Three lower bounds compared for a three-term power-law potential in three dimensions

(a) A particle in three dimensions has H = −∇² + V with V = 4r² + 4r + 1/r (ħ²/2m = 1). E₀ is its lowest energy with angular momentum ℓ = 1. Bound E₀ by a solvable potential, by a factorization and by Temple's inequality.
(b) As in (a), with ℓ = 3.

Bounds are rounded outwards (lower ones down, upper ones up), and energy variances are rounded up. Gaps, percentages and ratios of misses come from the rounded numbers as printed.

(a) Writing ψ = rYf(r), with Y a spherical harmonic, makes f a radial function in 5 dimensions, with ∇²f = f″ + 4f′/r and weight r⁴.

The isotonic potential V₀ = 4r² − 11/(16r²) has levels eₙ = 2(4n + 9/2). Since
  r²(V − V₀ − 11/2) = 4r³ − 11r²/2 + r + 11/16 = (r − 5/6)²(4r + 31/42) + (3/7)(r − 23/36)² ≥ 0
min–max gives E₀ ≥ 9 + 11/2 = 29/2.

For real W(r), integrating ‖f′ + Wf‖² by parts gives H = A†A + U, with A = d/dr + W and U = V + div W − W², where div W = W′ + 4W/r (it is enough to treat f that vanish near r = 0). As A†A ≥ 0, E₀ ≥ inf U, and a number lies under U if the difference can be written with no negative term. With W = br + a, U = (4 − b²)r² + (4 − 2ab)r + 5b − a² + (4a + 1)/r, and inf U is largest near a = 0.324 and b = 2.00. For W = 2r + 1/3,
  div W = 10 + 4/(3r) and W² = 4r² + 4r/3 + 1/9
  U = 8r/3 + 89/9 + 7/(3r)
  r(U − 223/15) = 8r²/3 − 224r/45 + 7/3 = (8/3)(r − 14/15)² + 7/675 ≥ 0
so E₀ ≥ 223/15 > 14.86.

Let E₁ be the next level in this sector. The isotonic potential V₀ = 4r² − 5/(4r²) has levels eₙ = 2(4n + 4). Since
  r²(V − V₀ − 31/5) = 4r³ − 31r²/5 + r + 5/4 = 4r(r − 1)² + (9/5)(r − 5/6)² ≥ 0
min–max gives E₁ ≥ 16 + 31/5 = 111/5. If E₁ ≥ ρ, then (H − E₀)(H − ρ) ≥ 0, so a state of mean energy η < ρ and variance σ² gives Temple's bounds η − σ²/(ρ − η) ≤ E₀ ≤ η.

For f = φ = e^(−5r/2), (H + 25/4)f = (4r² + 4r + 11/r)φ. Averaging over the normalized φ², ⟨rⁿ⁺¹⟩/⟨rⁿ⟩ = (n + 5)/5, so ⟨1/r²⟩ = 25/12, ⟨1/r⟩ = 5/4, ⟨r⟩ = 1, ⟨r²⟩ = 6/5, ⟨r³⟩ = 42/25 and ⟨r⁴⟩ = 336/125. Then
  (f, (H + 25/4)f) = ⟨4r² + 4r + 11/r⟩ = 24/5 + 4 + 55/4 = 451/20
  ‖(H + 25/4)f‖² = ⟨16r⁴ + 32r³ + 16r² + 88r + 88 + 121/r²⟩ = 5376/125 + 1344/25 + 96/5 + 88 + 88 + 3025/12 = 816077/1500
so η = −25/4 + 451/20 = 163/10 and σ² = 816077/1500 − (451/20)² < 35.6. Thus E₀ ≥ 163/10 − 35.6/(111/5 − 163/10) = 6057/590 > 10.26.

So 14.86 ≤ E₀ ≤ 16.30, a gap of 14% of the height above the bottom of the well (10.5). Numerically (uncertified) E₀ ≈ 15.206. On the same scale the lower bounds 14.50, 14.86 and 10.26 miss it by 6.7%, 3.3% and 47%, and the upper by 10%. Here the factorization comes 0.706/0.346 ≈ 2.0 times closer than the solvable potential.

(b) Writing ψ = r³Yf(r), with Y a spherical harmonic, makes f a radial function in 9 dimensions, with ∇²f = f″ + 8f′/r and weight r⁸.

The isotonic potential V₀ = 4r² − 13/(4r²) has levels eₙ = 2(4n + 8). Since
  r²(V − V₀ − 63/8) = 4r³ − 63r²/8 + r + 13/4 = (r − 5/4)²(4r + 2) + (1/8)(r − 1)² ≥ 0
min–max gives E₀ ≥ 16 + 63/8 = 191/8.

For real W(r), integrating ‖f′ + Wf‖² by parts gives H = A†A + U, with A = d/dr + W and U = V + div W − W², where div W = W′ + 8W/r (it is enough to treat f that vanish near r = 0). With W = br + a, U = (4 − b²)r² + (4 − 2ab)r + 9b − a² + (8a + 1)/r, and inf U is largest near a = 0.398 and b = 2.00. For W = 2r + 2/5,
  div W = 18 + 16/(5r) and W² = 4r² + 8r/5 + 4/25
  U = 12r/5 + 446/25 + 21/(5r)
  r(U − 604/25) = 12r²/5 − 158r/25 + 21/5 = (12/5)(r − 79/60)² + 59/1500 ≥ 0
so E₀ ≥ 604/25 = 24.16.

With the same comparison to V₀ = 4r² − 13/(4r²), min–max gives E₁ ≥ 24 + 63/8 = 255/8.

For f = φ = r^(7/2) e^(−6r), (H + 36)f = (4r² + 4r + 91/r − 147/(4r²))φ. Averaging over the normalized φ², ⟨rⁿ⁺¹⟩/⟨rⁿ⟩ = (n + 16)/12, so ⟨1/r⁴⟩ = 288/455, ⟨1/r³⟩ = 288/455, ⟨1/r²⟩ = 24/35, ⟨1/r⟩ = 4/5, ⟨r⟩ = 4/3, ⟨r²⟩ = 17/9, ⟨r³⟩ = 17/6 and ⟨r⁴⟩ = 323/72. Then
  (f, (H + 36)f) = ⟨4r² + 4r + 91/r − 147/(4r²)⟩ = 68/9 + 16/3 + 364/5 − 126/5 = 2722/45
  ‖(H + 36)f‖² = ⟨16r⁴ + 32r³ + 16r² + 728r + 434 − 294/r + 8281/r² − 13377/(2r³) + 21609/(16r⁴)⟩ = 646/9 + 272/3 + 272/9 + 2912/3 + 434 − 1176/5 + 28392/5 − 21168/5 + 55566/65 = 142810/39
so η = −36 + 2722/45 = 1102/45 and σ² = 142810/39 − (2722/45)² < 2.89. Thus E₀ ≥ 1102/45 − 2.89/(255/8 − 1102/45) > 24.09.

So 24.16 ≤ E₀ ≤ 24.49, a gap of 1.7% of the height above the bottom of the well (19.7). Numerically (uncertified) E₀ ≈ 24.399. On the same scale the lower bounds 23.87, 24.16 and 24.09 miss it by 2.7%, 1.2% and 1.6%, and the upper by 0.46%. Here the factorization comes 0.309/0.239 ≈ 1.3 times closer than Temple's inequality.